Two qubits with XX coupling, and two modes with transverse coupling

With Pauli matrices X, Y, Z and untruncated oscillators a and b, in units of a's quantum,
H = 0.5(Z₁ + Z₂) + X₁X₂ + a†a + 0.5b†b + 0.4(X₁ + X₂)(a + a†) + 0.5X₂(b + b†).
Bound the ground energy E from below, by sums of squares and by constraints on the ground state's moments.

Bounds are rounded outwards (lower ones down, upper ones up). Gaps and percentages come from the printed numbers, unless stated otherwise.

H is real and commutes with Z₁Z₂(−1)^(a†a + b†b). A Ritz state with up to 12 quanta gives E ≤ −1.75306426, which is S ≈ 0.339 below the uncoupled level at −1.414. Dropping the squares A†A with A = 0.4(X₁ + X₂) + a and 0.5A†A with A = X₂ + b leaves −0.82 + 0.5(Z₁ + Z₂) + 0.68X₁X₂, so E ≥ −2.0293, a gap of 0.81 S.

Any other squares A†A may be dropped too, if what remains acts on the qubits alone. Letting A combine a, a†, b, b† and qubit operators of the same symmetry gives −1.8015, closing 82% of that gap. Further terms in A, the best pair first, with the runners-up in brackets:
Z₁Z₂b and Z₁Z₂b†: −1.7743, 92% closed (in their place, the pair with Y₁Y₂b would reach about −1.7750 and that with Z₂b −1.7803).
X₁X₂a and X₁X₂a†: −1.7680, 95% closed (in their place, the pair with Z₁a would reach about −1.7686 and that with Y₁Y₂a −1.7688).
Z₂b and Z₂b†: −1.7667, 95% closed (in their place, the pair with iX₁Y₂b would reach about −1.7669 and that with Z₁b −1.7670).
iX₁Y₂b and iX₁Y₂b†: −1.7657, 95% closed (in their place, the pair with X₁X₂b would reach about −1.7658 and that with iY₁X₂a −1.7660).

Pruned and rounded, such a certificate is H = R + Σ Qᵢⱼvᵢ†vⱼ, with Q positive semidefinite and given by its lower triangle:
v = (X₁, iY₁, X₂, Z₁X₂, iZ₁Y₂, a, a†, Z₁Z₂b, Z₁Z₂b†),
Q = [0.274; −0.223, 0.389; 0.164, −0.046, 0.165; −0.105, 0.336, 0.027, 0.38; 0, −0.101, 0, −0.25, 0.542; 0.363, −0.078, 0.398, 0.074, 0.029, 0.983; 0.037, −0.078, 0.002, −0.074, 0.029, 0, 0.017; −0.021, 0.035, −0.007, −0.073, 0.427, −0.01, −0.002, 0.456; −0.021, −0.035, −0.007, −0.073, 0.073, 0.002, 0.01, 0, 0.044].
Expanding reproduces H's terms with oscillators, for example:
X₁a: 0.363 + 0.037 = 0.4
X₂a: 0.398 + 0.002 = 0.4
X₂b: 0.427 + 0.073 = 0.5
a†a: 0.983 + 0.017 = 1
b†b: 0.456 + 0.044 = 0.5
iY₁a: 0.078 − 0.078 = 0
iY₂b: 0.073 − 0.073 = 0
Z₁X₂a: 0.074 − 0.074 = 0
iZ₁Y₂a: −0.029 + 0.029 = 0
X₁Z₂b: 0.035 − 0.035 = 0
What remains is R = −1.811, so E ≥ −1.811. This short version closes 79% of the first gap.

Allowing every A that is linear in the oscillators is the same as minimizing ⟨H⟩ over moments of degree 2 with all ⟨A†A⟩ ≥ 0, and gives −1.7651. An eigenstate also has ⟨[H, O]⟩ = 0, which that optimum violates. Of the most violated cases, these four gain most, with shares from unrounded bounds:
[H, Z₁X₂b] = −0.5Z₁ − 2iY₁b − 0.5Z₁X₂b + iZ₁Y₂b − 0.8i(Y₁X₂ab + Y₁X₂a†b) has the mean −0.050. Imposed alone, it closes 16% of what is left.
[H, X₂b] = −0.5 − 0.5X₂b + iY₂b has the mean 0.033. Imposed alone, it closes 14% of what is left.
[H, X₁Z₂b] = −0.5iX₁Y₂ − 2iY₂b − 0.5X₁Z₂b + iY₁Z₂b − 0.8i(X₁Y₂ab + X₁Y₂a†b) − i(X₁Y₂b² + X₁Y₂b†b) has the mean 0.042. Imposed alone, it closes 4.6% of what is left.
[H, X₁X₂b²] = −X₁b − X₁X₂b² + i(X₁Y₂b² + Y₁X₂b²) has the mean −0.036. Imposed alone, it closes 2.6% of what is left.
A ground state has ⟨O†[H, O]⟩ ≥ 0 as well, since O cannot lower its energy. The cases that limit the fourth moments are
O = a²: ⟨0.8(X₁a†²a + X₂a†²a) + 2a†²a²⟩ ≤ 0.
O = ab: ⟨0.5X₂a†b†a + 0.4(X₁a†b†b + X₂a†b†b) + 1.5a†b†ab⟩ ≤ 0.
O = b²: ⟨X₂b†²b + b†²b²⟩ ≤ 0.

In the table O runs over the products whose commutator fits the degree, and ⟨Oᵢ†[H, Oⱼ]⟩ is a positive matrix.
constraints | moments | lower bound | gap/S | time
degree 2: squares | 65 | −1.7651 | 0.036 | 20 ms
and [H, O] | 65 | −1.7569 | 0.011 | 30 ms
and O†[H, O] | 65 | −1.7568 | 0.011 | 70 ms
degree 4: squares alone | 291 | −1.7651 | 0.036 | 0.3 s
and O†[H, O] for O = a², ab, b² | 291 | −1.75393 | 0.0026 | 0.1 s
and [H, O] | 291 | −1.75335 | 8.4e-4 | 0.2 s
and O†[H, O] | 291 | −1.75306432 | 1.8e-7 | 1 s
Squares of degree 4 alone gain nothing, as their quartic terms cannot cancel. The solver's residuals are bounded with the ground state's ‖aᵏψ‖ ≤ 0.8ᵏ and ‖bᵏψ‖ ≤ 1, which follow from taking those powers for O. Maximizing ⟨H⟩ under the last row's constraints gives E ≤ −1.7530636 with no trial state.

With ⟨H⟩ held below the Ritz bound, the sixth row encloses these moments of the equal mixture of ground states:
moment | first row's optimum (uncertified) | proved
⟨Z₁⟩ | −0.603 | [−0.595, −0.593]
⟨Z₂⟩ | −0.410 | [−0.415, −0.412]
⟨X₁X₂⟩ | −0.760 | [−0.766, −0.763]
⟨X₁a⟩ | −0.013 | [−0.0158, −0.0152]
⟨X₂a⟩ | −0.058 | [−0.0509, −0.0505]
⟨X₂b⟩ | −0.810 | [−0.766, −0.761]
⟨a²⟩ | 0.028 | [0.0263, 0.0267]
⟨a†a⟩ | 0.012 | [0.0105, 0.0110]
⟨b†b⟩ | 0.712 | [0.639, 0.645]